Bounds on the spin states of two spin-1/2 ions joined by a ligand at 135°

The cluster has four orbitals and six electrons, with model parameters in eV:
- ions A and B: orbital d₁ at ε = −1; U = 4
- ligand L: orbitals x and y at ε = −6; U = 4, J = 1.2
Each atom has Σ εᵢnᵢ + U Σ nᵢ↑nᵢ↓, plus Kanamori's (U − 5J/2)nᵢnⱼ − 2J Sᵢ·Sⱼ + J(c†ᵢ↑c†ᵢ↓cⱼ↓cⱼ↑ + h.c.) for each pair of its orbitals. The hopping −t Σσ (c†ᵢσ cⱼσ + h.c.) has t = 0.74 for A(d₁)–L(x); t = −0.74 for B(d₁)–L(x); t = 0.31 for A(d₁)–L(y) and B(d₁)–L(y).

E(S) is this finite model's lowest energy with total spin S, measured from −14 eV, the rounded minimum without hopping. Which spin is lowest, and how much of the Hilbert space does a proof need?

Bounds are rounded outwards (lower ones down, upper ones up, after a tiny safety margin that can shift even round values). Differences and percentages come from the printed numbers.

Write n(s) for an atom with n electrons and spin s. The atomic multiplets used below are
- A and B: 0(0) at 0; 1(1/2) at −1; 2(0) at 2
- L: 2(1) at −11.6; 2(0) at −9.2 and −6.8; 3(1/2) at −12; 4(0) at −12

Sort the states of spin S into classes by the multiplet on each atom, merging classes that differ by a symmetry of the bond pattern. If a state's parts have lengths xₖ, then ⟨H⟩ ≥ Σ fₖxₖ² − 2Σ τₖₗxₖxₗ, where fₖ is class k's atomic energy and τₖₗ, for l < k, is the norm of the hopping between two classes. So this comparison matrix's lowest eigenvalue bounds E(S) from below. The matrix has five classes for S = 0 and three classes for S = 1.

class | A L B | f | τ to earlier rows, S = 0 | τ to earlier rows, S = 1 | x² at the bound, S = 0 | true weight
1 | 1(1/2) 4(0) 1(1/2) | 0 | – | – | 0.857 | 0.873
2 | 2(0) 3(1/2) 1(1/2) | 3 | 1.13 to 1 | 1.13 to 1 | 0.131 | 0.120
3 | 2(0) 4(0) 0(0) | 4 | 1.13 to 2 | no such state | 0.009 | 0.004
4 | 2(0) 2(1) 2(0) | 6.4 | no such state | 1.13 to 2 | – | –
5 | 2(0) 2(0) 2(0) | 8.8 | 1.13 to 2 | no such state | 0.002 | 0.002
6 | 2(0) 2(0) 2(0) | 11.2 | 1.13 to 2 | no such state | 0.001 | 0.0006

With their entries unrounded, the matrices' lowest eigenvalues are at least −0.4434 and −0.4009. Next, keep all states below a cut in f. Alone they give an upper bound. Keeping their coupling to the rest, whose own block is replaced by floors from its comparison matrix, gives a lower bound. For S = 0 the cuts keep 1, 7 and 9 of 10 states. The last row is a verified diagonalization, and the others took 0.04 s in all.

method | E(0) | E(1)
classes by charge alone | ≥ −0.442 | ≥ −0.401
classes by multiplet | ≥ −0.444 | ≥ −0.401
cut at 1 eV | [−0.444, 0.001] | [−0.401, 0.001]
cut at 6 eV | [−0.420, −0.396] | [−0.392, −0.380]
cut at 10 eV | [−0.420, −0.412] | [−0.392, −0.391]
all states | [−0.4195, −0.4194] | [−0.3911, −0.3910]

For S = 0 the multiplet bound misses the last row's upper end by 0.024 eV, or 5.7% of |E(0)|, which measures the gain from hopping. Making the true state's couplings between classes all negative changes nothing, so the slack comes from its parts not attaining the norms and floors. Finer classes needn't help: for S = 0, splitting the charge classes by multiplet lowers the bound. The ground state is a singlet, and the triplet is 28.3 to 28.5 meV higher. Given its upper bound, the rows down to classes by charge alone already exclude the other spin shown.

With every hopping scaled, the bound by multiplet and a numerical eigenvector give these brackets.

factor | E(0) | E(1) | width/|E(0)|
0.25 | [−0.02691, −0.02678] | [−0.02670, −0.02664] | 0.49%
0.5 | [−0.1086, −0.1066] | [−0.10533, −0.10452] | 1.9%
1.5 | [−1.003, −0.916] | [−0.842, −0.806] | 9.5%
2 | [−1.742, −1.561] | [−1.384, −1.307] | 12%